Two electrons on a sphere around a magnetic monopole, between two solvable couplings

Two electrons on a sphere that is pierced evenly by one flux quantum have H = ½(π₁² + π₂²) + V, with V = 22/r along the chord r, for unit radius. For a radius of 22 bohr the energy is E/484 hartree. The π are kinetic momenta, every Landau level is kept, and there is no Zeeman term. E is the lowest level with total angular momentum 0, whose states are spatially antisymmetric.

Bounds are rounded outwards (lower ones down, upper ones up), and λ's fraction of the way between the solvable couplings is rounded down. Relative errors come from the printed numbers.

Write the state as f(r) times the free state in the lowest Landau level. On f, H = 1/2 + K + V, and means ⟨…⟩ have the weight r³ on [0, 2]. Here Krᵏ = ¼k(k + 4) rᵏ − k(k + 2) rᵏ⁻². With V = λ/r and ε = E − 1/2, f = Σcₖrᵏ needs k(k + 2)cₖ = λcₖ₋₁ + [¼(k − 2)(k + 2) − ε]cₖ₋₂, with c₀ = 1.

To end at degree 5 the series needs ε = 45/4, and then c₁ = (1/3)λ, c₂ = −45/32 + (1/24)λ², c₃ = −(91/288)λ + (1/360)λ³, c₄ = 495/1024 − (95/3456)λ² + (1/8640)λ⁴, c₅ = (7309/107520)λ − (109/86400)λ³ + (1/302400)λ⁵ and c₆ = −2145/65536 + (152231/46448640)λ² − (283/8294400)λ⁴ + (1/14515200)λ⁶. The largest zero of c₆, λ ≈ 19.24107, gives the nodeless ground state f ≈ 1 + 6.414r + 14.02r² + 13.71r³ + 6.170r⁴ + 1.042r⁵.

To end at degree 6 the series needs ε = 15, and then c₁ = (1/3)λ, c₂ = −15/8 + (1/24)λ², c₃ = −(31/72)λ + (1/360)λ³, c₄ = 15/16 − (67/1728)λ² + (1/8640)λ⁴, c₅ = (493/3360)λ − (569/302400)λ³ + (1/302400)λ⁵, c₆ = −35/256 + (25289/2903040)λ² − (407/7257600)λ⁴ + (1/14515200)λ⁶ and c₇ = −(1231/112896)λ + (6539/26127360)λ³ − (71/65318400)λ⁵ + (1/914457600)λ⁷. The largest zero of c₇, λ ≈ 26.04292, gives likewise f ≈ 1 + 8.681r + 26.38r² + 37.85r³ + 27.88r⁴ + 10.20r⁵ + 1.469r⁶.

ε(λ) is concave, being a minimum of linear functions, and λ = 22 lies at least 0.40561 of the way from 19.24107 to 26.04292, so ε ≥ 45/4 + 0.40561 × 15/4 ≥ 12.7710. The two exact states, used as trial states, give the tangents 45/4 + 2.75893 × 0.555252 ≤ 12.7820 and 15 − 4.04292 × 0.547908 ≤ 12.7849, whose slopes are their means of 1/r.

At λ = 22 itself, take ε = 12.73, the best from a scan, and stop at degree 6, working with exact coefficients and rounding only for display:
f ≈ 1 + (22/3)r + 18.575r² + 21.6315r³ + 12.298r⁴ + 3.1073r⁵ + 0.21229r⁶
(K + V − 12.73)f ≈ 0.07163r⁵ + 0.4819r⁶.
Both are positive, so Barta gives ε ≥ 12.73.
With 13.03 and degree 5:
f ≈ 1 + (22/3)r + 18.538r² + 21.430r³ + 11.897r⁴ + 2.7144r⁵
(K + V − 13.03)f ≈ −0.1240r⁴ − 4.832r⁵.
Their signs differ everywhere, so the mean energy is lower and ε ≤ 13.03.

⟨Krᵏ⟩ = 0 and ⟨r⟩ = 8/5 give ⟨r²⟩ = 8/3, ⟨r³⟩ = 32/7, ⟨r⁴⟩ = 8, ⟨r⁵⟩ = 128/9, ⟨r⁶⟩ = 128/5, ⟨r⁷⟩ = 512/11 and ⟨r⁸⟩ = 256/3, and so on. So Barta's unrounded f has ⟨f²⟩ ≈ 120080, mean 12.73 + 0.0471363 and variance 8.50×10⁻⁵. The series ends at degree 6 with one change of sign at λ ≈ 16.09, where the second level is therefore at least 15, and it rises with λ, so Temple subtracts 8.50×10⁻⁵/(15 − 12.7771363).

Against the estimate ε ≈ 12.77712248 from 14 powers:
method | ε | relative error
chord | ≥ 12.7710 | 0.048%
series of degree 6 | ≥ 12.73 | 0.37%
Temple | ≥ 12.777098 | 0.00019%
better tangent | ≤ 12.7820 | 0.038%
series of degree 5 | ≤ 13.03 | 2.0%
mean of Barta's f | ≤ 12.777137 | 0.00011%
Hence 13.277098 ≤ E ≤ 13.277137.